Gap at charge neutrality of a Dirac cone in a rectangular superlattice with plane group pm

In the infinite plane, H = σ·p + U + mσz with p = −i∇ and

U = −0.2 C₃
m = 0.1 + 0.2 C₁ + 0.1 C₂
C₁ = cos x
C₂ = sin y
C₃ = cos x cos y

The coordinates are the phases of the reciprocal basis vectors b₁ and b₂, the second anticlockwise of the first, and energies are in units of ħ|b₁| times the cone's velocity. Reciprocal vectors G = (h, j) have integer entries, and |G|² = h² + 1.5j². Number the bands in order as …, −1, 1, …, continuing from the bare cones. Bound Δ = min E₁(k) − max E₋₁(k). Γ is the point k = 0.

Bounds, including those on ‖W‖ and |k| below, are rounded outwards (lower ones down, upper ones up). Percentages and bounds on Δ come from the printed numbers.

Subdivision bounds the two entries of W = U + mσz: −0.33 ≤ 0.1 + 0.2 C₁ + 0.1 C₂ − 0.2 C₃ ≤ 0.53 and −0.53 ≤ −0.1 − 0.2 C₁ − 0.1 C₂ − 0.2 C₃ ≤ 0.33. So ‖W‖ ≤ 0.53.

H has no lowest level, so a truncated matrix A gives no bound by itself. In the window |E| < 0.83, and for |k| ≤ 0.791, an omitted wave keeps a margin d = |G| − 0.791 − 0.53 − 0.83. If every d is positive, the omitted block of H − E has an inverse between ±1/d, even while W is being switched on. So by the Schur complement, with N states kept, bands −1 and 1 lie between levels N/2 and N/2 + 1 of A − R and the same levels of A + R, where R = Σ W|p⟩⟨p|W/d over the omitted states. A bound counts only if it falls inside the window. Where a coarse search puts the edges:

states | least d | E₋₁ at (0, 0), in A | certified | E₁ at (0, 0), in A | certified
18 | (√4 − 0.791) − 1.36 ≈ −0.15 | −0.0948 | no bound | 0.0948 | no bound
42 | (√9 − 0.791) − 1.36 ≈ 0.85 | −0.09480 | [−0.09482, −0.09479] | 0.09480 | [0.09479, 0.09482]

The lattice's symmetries, with the spin turned to match and time reversed for each reflection, leave 1/2 of the zone, a quadrilateral with corners X = (1/2, 0), X′ = (−1/2, 0), S = (1/2, 1/2) and S′ = (−1/2, 1/2).

k | bare cones | E₋₁ | E₁
(0, 0) | 0, 0 | [−0.095, −0.094] | [0.094, 0.095]
X | −0.50, 0.50 | [−0.414, −0.413] | [0.413, 0.414]
(0, 1/2) | −0.61, 0.61 | [−0.570, −0.569] | [0.569, 0.570]
S | −0.79, 0.79 | [−0.720, −0.718] | [0.718, 0.720]

A is affine in k. On a triangle, the top Ritz value of A + R in the centre's states up to band −1 is convex, and so greatest at a corner. Six triangles give E₋₁ ≤ −0.050, as the four worst cells each keep the better bound that the same test gave on a larger cell, from which they were cut:

corners | top Ritz value there | bound kept from a larger cell
(0, 0), X′, (−1/4, 1/8) | −0.033, −0.401, −0.279 | −0.050 on X, X′, (0, 1/4)
(0, 0), (−1/4, 1/8), (0, 1/4) | −0.045, −0.258, −0.279 | −0.050 on X, X′, (0, 1/4)
(0, 1/4), X′, S′ | −0.221, −0.310, −0.672 | –
(1/4, 1/8), (0, 0), (0, 1/4) | −0.258, −0.045, −0.279 | −0.050 on X, X′, (0, 1/4)
X, (0, 0), (1/4, 1/8) | −0.401, −0.032, −0.278 | −0.050 on X, X′, (0, 1/4)
X, S, S′ | −0.174, −0.657, −0.364 | –

For E₁, add to A − R a large multiple of the projector on the centre's states up to band −1. By its rank, the least eigenvalue is still at most the level that bounds E₁. That is concave, and so least at a corner. Six triangles give E₁ ≥ 0.047, as the four worst cells each keep the better bound that the same test gave on a larger cell, from which they were cut:

corners | least eigenvalue there | bound kept from a larger cell
(0, 0), X′, (−1/4, 1/8) | 0.032, 0.401, 0.278 | 0.047 on X, X′, (0, 1/4)
(0, 0), (−1/4, 1/8), (0, 1/4) | 0.045, 0.257, 0.279 | 0.047 on X, X′, (0, 1/4)
(0, 1/4), X′, S′ | 0.220, 0.308, 0.671 | –
(1/4, 1/8), (0, 0), (0, 1/4) | 0.257, 0.045, 0.279 | 0.047 on X, X′, (0, 1/4)
X, (0, 0), (1/4, 1/8) | 0.401, 0.032, 0.278 | 0.047 on X, X′, (0, 1/4)
X, S, S′ | 0.171, 0.655, 0.357 | –

Conversely, E₋₁ ≥ −0.094811 at Γ and E₁ ≤ 0.094811 there too, so Δ ≤ 0.189622. The slack is the distance to that, as a share of its size. Now bisect the worst cell repeatedly, each half keeping its parent's bound if that is better.

triangles | max E₋₁ ≤ | min E₁ ≥ | Δ ≥ | slack | time
6 + 6 | −0.050 | 0.047 | 0.097 | 49% | 47 ms
24 + 24 | −0.086 | 0.086 | 0.172 | 9.3% | 0.2 s
100 + 100 | −0.094790 | 0.094790 | 0.189580 | 0.022% | 0.9 s

So 0.189580 ≤ Δ ≤ 0.189622. Discarding the cells whose bounds rule them out puts the maximum within 0.0048 of Γ and the minimum within 0.0048 of Γ, up to symmetry.